Keeping one direction of a positive remainder for a Coulomb-plus-quadratic potential in four dimensions

(a) A particle in four dimensions has H = −∇² + V with V = r² − 1/r (ħ²/2m = 1). E₀ is its lowest energy with angular momentum ℓ = 1. Compare V with a solvable potential, then improve that bound by the Cauchy–Schwarz inequality.
(b) As in (a), with V = r² − 2/r.
(c) As in (a), with V = r² − 6/r.

Bounds are rounded outwards (lower ones down, upper ones up). Percentages come from the rounded numbers as printed.

(a) Writing ψ = rYf(r), with Y a spherical harmonic, makes f a radial function in 6 dimensions, with ∇²f = f″ + 5f′/r and weight r⁵.

With the Coulomb potential V₀ = −10/r, H₀ has levels eₙ = −100/(2n + 5)². It has φ = e^(−2r) at energy e₀ = −4 and a gap Δ = 96/49 above it. The remainder P = V − V₀ − 8 is nonnegative,
  r(V − V₀ − 8) = r³ − 8r + 9 = r(r − 2)² + 4(r − 3/2)² ≥ 0
and dropping it gives E₀ ≥ −4 + 8 = 4.

Keep instead P ≥ |Pφ⟩⟨Pφ|/⟨P⟩ and H₀ ≥ e₀ + Δ(1 − |φ⟩⟨φ|). Their sum exceeds e₀ by at least the lower eigenvalue δ of a 2 × 2 matrix on the span of φ and Pφ, with trace Δ + ⟨P²⟩/⟨P⟩ and determinant Δ⟨P⟩. Averaging over the normalized φ², ⟨rⁿ⁺¹⟩/⟨rⁿ⟩ = (n + 6)/4, so ⟨1/r²⟩ = 4/5, ⟨1/r⟩ = 4/5, ⟨r⟩ = 3/2, ⟨r²⟩ = 21/8 and ⟨r⁴⟩ = 189/16. Then
  ⟨P⟩ = ⟨r² − 8 + 9/r⟩ = 21/8 − 8 + 36/5 = 73/40
  ⟨P²⟩ = ⟨r⁴ − 16r² + 18r + 64 − 144/r + 81/r²⟩ = 189/16 − 42 + 27 + 64 − 576/5 + 324/5 = 833/80
  trace = 96/49 + (833/80)/(73/40) = 54833/7154 and determinant = 876/245
so E₀ ≥ 4 + δ = 4 + 54833/14308 − √((54833/14308)² − 876/245) > 4.498. From above, φ itself gives E₀ ≤ 4 + 73/40 = 233/40 = 5.825.

The state f = e^(−a²r²/2) has ⟨rⁿ⁺²⟩/⟨rⁿ⟩ = (n + 6)/(2a²) and ⟨r⟩ = 15√π/(16a), and kinetic energy 3a². So ⟨H⟩ = 3a² + 3/a² − 3√π·a/8, which has a minimum near a = 1.03, and a = 1 gives E₀ ≤ 3 + 3 − 3√π/8 = 6 − 3√π/8 < 5.336.

So 4.498 ≤ E₀ ≤ 5.336, a gap of 26% of the kinetic energy (3.18). Numerically (uncertified) E₀ ≈ 5.3238. On the same scale the lower bounds 4.000 and 4.498 miss it by 42% and 26%, and the upper bounds 5.825 and 5.336 by 16% and 0.38%. The projection recovers 38% of what dropping P lost.

(b) With the Coulomb potential V₀ = −15/(2r), H₀ has levels eₙ = −225/(4(2n + 5)²). It has φ = e^(−3r/2) at energy e₀ = −9/4 and a gap Δ = 54/49 above it. The remainder P = V − V₀ − 23/4 is nonnegative,
  r(V − V₀ − 23/4) = r³ − 23r/4 + 11/2 = (r − 3/2)²(r + 2) + (r − 1)² ≥ 0
and dropping it gives E₀ ≥ −9/4 + 23/4 = 7/2.

Averaging over the normalized φ², ⟨rⁿ⁺¹⟩/⟨rⁿ⟩ = (n + 6)/3, so ⟨1/r²⟩ = 9/20, ⟨1/r⟩ = 3/5, ⟨r⟩ = 2, ⟨r²⟩ = 14/3 and ⟨r⁴⟩ = 112/3. Then
  ⟨P⟩ = ⟨r² − 23/4 + 11/(2r)⟩ = 14/3 − 23/4 + 33/10 = 133/60
  ⟨P²⟩ = ⟨r⁴ − 23r²/2 + 11r + 529/16 − 253/(4r) + 121/(4r²)⟩ = 112/3 − 161/3 + 22 + 529/16 − 759/20 + 1089/80 = 1727/120
  trace = 54/49 + (1727/120)/(133/60) = 14141/1862 and determinant = 171/70
so E₀ ≥ 7/2 + δ = 7/2 + 14141/3724 − √((14141/3724)² − 171/70) > 3.836. From above, φ itself gives E₀ ≤ 7/2 + 133/60 = 343/60 < 5.717.

The state f = e^(−a²r²/2) has ⟨rⁿ⁺²⟩/⟨rⁿ⟩ = (n + 6)/(2a²) and ⟨r⟩ = 15√π/(16a), and kinetic energy 3a². So ⟨H⟩ = 3a² + 3/a² − 3√π·a/4, which has a minimum near a = 1.06, and a = 1 gives E₀ ≤ 3 + 3 − 3√π/4 = 6 − 3√π/4 < 4.671.

So 3.836 ≤ E₀ ≤ 4.671, a gap of 25% of the kinetic energy (3.38). Numerically (uncertified) E₀ ≈ 4.6233. On the same scale the lower bounds 3.500 and 3.836 miss it by 33% and 23%, and the upper bounds 5.717 and 4.671 by 32% and 1.4%. The projection recovers 30% of what dropping P lost. Temple's inequality can't use this φ and this gap, because ⟨P⟩ ≥ Δ.

(c) With the Coulomb potential V₀ = −10/r, H₀ has levels eₙ = −100/(2n + 5)². It has φ = e^(−2r) at energy e₀ = −4 and a gap Δ = 96/49 above it. The remainder P = V − V₀ − 14/3 is nonnegative,
  r(V − V₀ − 14/3) = r³ − 14r/3 + 4 = (r − 5/4)²(r + 5/2) + r/48 + 3/32 ≥ 0
and dropping it gives E₀ ≥ −4 + 14/3 = 2/3.

Averaging over the normalized φ², ⟨rⁿ⁺¹⟩/⟨rⁿ⟩ = (n + 6)/4, so ⟨1/r²⟩ = 4/5, ⟨1/r⟩ = 4/5, ⟨r⟩ = 3/2, ⟨r²⟩ = 21/8 and ⟨r⁴⟩ = 189/16. Then
  ⟨P⟩ = ⟨r² − 14/3 + 4/r⟩ = 21/8 − 14/3 + 16/5 = 139/120
  ⟨P²⟩ = ⟨r⁴ − 28r²/3 + 8r + 196/9 − 112/(3r) + 16/r²⟩ = 189/16 − 49/2 + 12 + 196/9 − 448/15 + 64/5 = 2897/720
  trace = 96/49 + (2897/720)/(139/120) = 222017/40866 and determinant = 556/245
so E₀ ≥ 2/3 + δ = 2/3 + 222017/81732 − √((222017/81732)² − 556/245) > 1.122. From above, φ itself gives E₀ ≤ 2/3 + 139/120 = 73/40 = 1.825.

Take f = (1 + 16r)φ with φ = e^(−3r), so that f′/φ = 13 − 48r. Averaging over the normalized φ², ⟨rⁿ⁺¹⟩/⟨rⁿ⟩ = (n + 6)/6, so ⟨1/r⟩ = 6/5, ⟨r⟩ = 1, ⟨r²⟩ = 7/6, ⟨r³⟩ = 14/9 and ⟨r⁴⟩ = 7/3. Then
  norm = ⟨256r² + 32r + 1⟩ = 896/3 + 32 + 1 = 995/3
  kinetic = ⟨2304r² − 1248r + 169⟩ = 2688 − 1248 + 169 = 1609
  potential = ⟨256r⁴ + 32r³ + r² − 1536r − 192 − 6/r⟩ = 1792/3 + 448/9 + 7/6 − 1536 − 192 − 36/5 = −97823/90
and E₀ ≤ (1609 − 97823/90)/(995/3) = 46987/29850 < 1.575.

So 1.122 ≤ E₀ ≤ 1.575, a gap of 10% of the kinetic energy (4.55). Numerically (uncertified) E₀ ≈ 1.5279. On the same scale the lower bounds 0.666 and 1.122 miss it by 19% and 8.9%, and the upper bounds 1.825 and 1.575 by 6.5% and 1.0%. The projection recovers 53% of what dropping P lost.